Two electrons in CH⁵⁺, with neighbouring nuclei 0.4 bohr apart

Nuclei of charges 6 and 1 are fixed 0.4 bohr apart. In atomic units and in the continuum, an electron has h = −∇²/2 − Σ Zₖ/rₖ. Bound the lowest level E of H = h₁ + h₂ + 1/r₁₂.

Final and intermediate bounds are rounded outwards (lower ones down, upper ones up). Gaps come from the printed bounds.

1. The united atom. Sharing the kinetic energy and the repulsion as 6/7, 1/7 makes H an average of ions of charge 7. Their bare ground state has ⟨r₁₂⟩ = 5/16, so Bazley's projection gives E ≥ −49 + min(16/5, 147/8) = −45.8.

2. The two lowest levels e₁ and e₂ of h. With K = (κ² − ∇²)/2, each 1/rₖ is K/κ on e^(−κrₖ) and at most K/(2κ) on its K-orthogonal complement (Coulomb Sturmians). In K's inner product their normalized overlap is S = (1 + κd)e^(−κd) at distance d. So h's nth level is at least −κ²/2 if Σ Zₖ + λₙ ≤ 2κ, where λₙ is the nth largest eigenvalue of SₖₗZₗ.
At κ = 6.56, S is at most 0.2628 (d = 0.4), and λ₁ is at most the largest row sum with the weights 1, 0.31:
nucleus 1: 6 + 0.31·0.2628 ≤ 6.082
nucleus 2: 1 + (6·0.2628)/0.31 ≤ 6.087
As 7 + 6.087 ≤ 2·6.56, e₁ ≥ −6.56²/2 ≥ −21.52.
At κ = 4.00, S, rounded up by less than 0.001, is 0.525, and by interlacing λ₂ is at most the largest absolute row sum after removing nucleus 1:
nucleus 2: 1
As 7 + 1 ≤ 2·4.00, e₂ ≥ −8. Without repulsion, E ≥ −2·21.52 = −43.04.

3. Projecting on the unknown orbital. With Δ = e₂ − e₁, the dipole sum rule limits each coordinate's variance in h's ground state to 1/(2Δ), so ⟨r₁₂⟩ ≤ √(3/Δ) for two electrons in it. Bazley's bound 2e₁ + min(√(Δ/3), Δ) rises with both levels, so their lower bounds may stand in.
E ≥ −2·21.52 + min(√(13.52/3), 13.52) ≥ −40.92.

4. A trial state. Put both electrons in e^(−s) at nucleus 1, with s = 5.7r. Its kinetic energy is (1/2)·5.7², its self-repulsion is (5/8)·5.7, and its potential is 5.7·v(s), with v = 1/s − (1/s + 1)e^(−2s).
Charge 6 at the centre: v = 1.
Charge 1 at distance 0.4: s = 2.28 and v ≥ 0.42354.
So E ≤ 5.7² − 11.4·(6 + 0.42354) + (5/8)·5.7 ≤ −37.17.

Result: −40.92 ≤ E ≤ −37.17. Relative to the trial state's total binding, 37.17, the gaps are 23.2% (united atom), 15.8% (no repulsion) and 10.1% (sum rule). A Gaussian basis gives e₁ ≈ −20.48 and e₂ ≈ −6.54 (uncertified), with which step 3 would give −38.80. Every triplet lies above −21.52 − 8 = −29.52, so at least 7.65 above E.

Second case. Nuclei of charges 6 and 1 are fixed 0.6 bohr apart.

1. The united atom. As in the last case.

2. The two lowest levels e₁ and e₂ of h.
At κ = 6.51, S is at most 0.0988 (d = 0.6), and λ₁ is at most the largest row sum with the weights 1, 0.12:
nucleus 1: 6 + 0.12·0.0988 ≤ 6.012
nucleus 2: 1 + (6·0.0988)/0.12 = 5.94
As 7 + 6.012 ≤ 2·6.51, e₁ ≥ −6.51²/2 ≥ −21.20.
At κ = 4.00, S, rounded up by less than 0.001, is 0.309, and by interlacing λ₂ is at most the largest absolute row sum after removing nucleus 1:
nucleus 2: 1
As 7 + 1 ≤ 2·4.00, e₂ ≥ −8. Without repulsion, E ≥ −2·21.20 = −42.4.

3. Projecting on the unknown orbital.
E ≥ −2·21.20 + min(√(13.2/3), 13.2) ≥ −40.31.

4. A trial state. Put both electrons in e^(−s) at nucleus 1, with s = 5.7r. Its kinetic energy is (1/2)·5.7², its self-repulsion is (5/8)·5.7, and its potential is 5.7·v(s), with v = 1/s − (1/s + 1)e^(−2s).
Charge 6 at the centre: v = 1.
Charge 1 at distance 0.6: s = 3.42 and v ≥ 0.29101.
So E ≤ 5.7² − 11.4·(6 + 0.29101) + (5/8)·5.7 ≤ −35.66.

Result: −40.31 ≤ E ≤ −35.66. Relative to the trial state's total binding, 35.66, the gaps are 28.4% (united atom), 18.9% (no repulsion) and 13.0% (sum rule). A Gaussian basis gives e₁ ≈ −19.68 and e₂ ≈ −6.53 (uncertified), with which step 3 would give −37.27. Every triplet lies above −21.20 − 8 = −29.2, so at least 6.46 above E.

Third case. Nuclei of charges 6 and 1 are fixed 0.8 bohr apart.

1. The united atom. As in the last case.

2. The two lowest levels e₁ and e₂ of h.
At κ = 6.51, S is at most 0.0340 (d = 0.8), and λ₁ is at most the largest row sum with the weights 1, 0.041:
nucleus 1: 6 + 0.041·0.0340 ≤ 6.002
nucleus 2: 1 + (6·0.0340)/0.041 ≤ 5.976
As 7 + 6.002 ≤ 2·6.51, e₁ ≥ −6.51²/2 ≥ −21.20.
At κ = 4.00, S, rounded up by less than 0.001, is 0.172, and by interlacing λ₂ is at most the largest absolute row sum after removing nucleus 1:
nucleus 2: 1
As 7 + 1 ≤ 2·4.00, e₂ ≥ −8. Without repulsion, E ≥ −2·21.20 = −42.4.

3. Projecting on the unknown orbital. As in the last case.

4. A trial state. Put both electrons in e^(−s) at nucleus 1, with s = 5.7r. Its kinetic energy is (1/2)·5.7², its self-repulsion is (5/8)·5.7, and its potential is 5.7·v(s), with v = 1/s − (1/s + 1)e^(−2s).
Charge 6 at the centre: v = 1.
Charge 1 at distance 0.8: s = 4.56 and v ≥ 0.21916.
So E ≤ 5.7² − 11.4·(6 + 0.21916) + (5/8)·5.7 ≤ −34.84.

Result: −40.31 ≤ E ≤ −34.84. Relative to the trial state's total binding, 34.84, the gaps are 31.5% (united atom), 21.7% (no repulsion) and 15.7% (sum rule). A Gaussian basis gives e₁ ≈ −19.25 and e₂ ≈ −6.32 (uncertified), with which step 3 would give −36.42. Every triplet lies above −21.20 − 8 = −29.2, so at least 5.64 above E.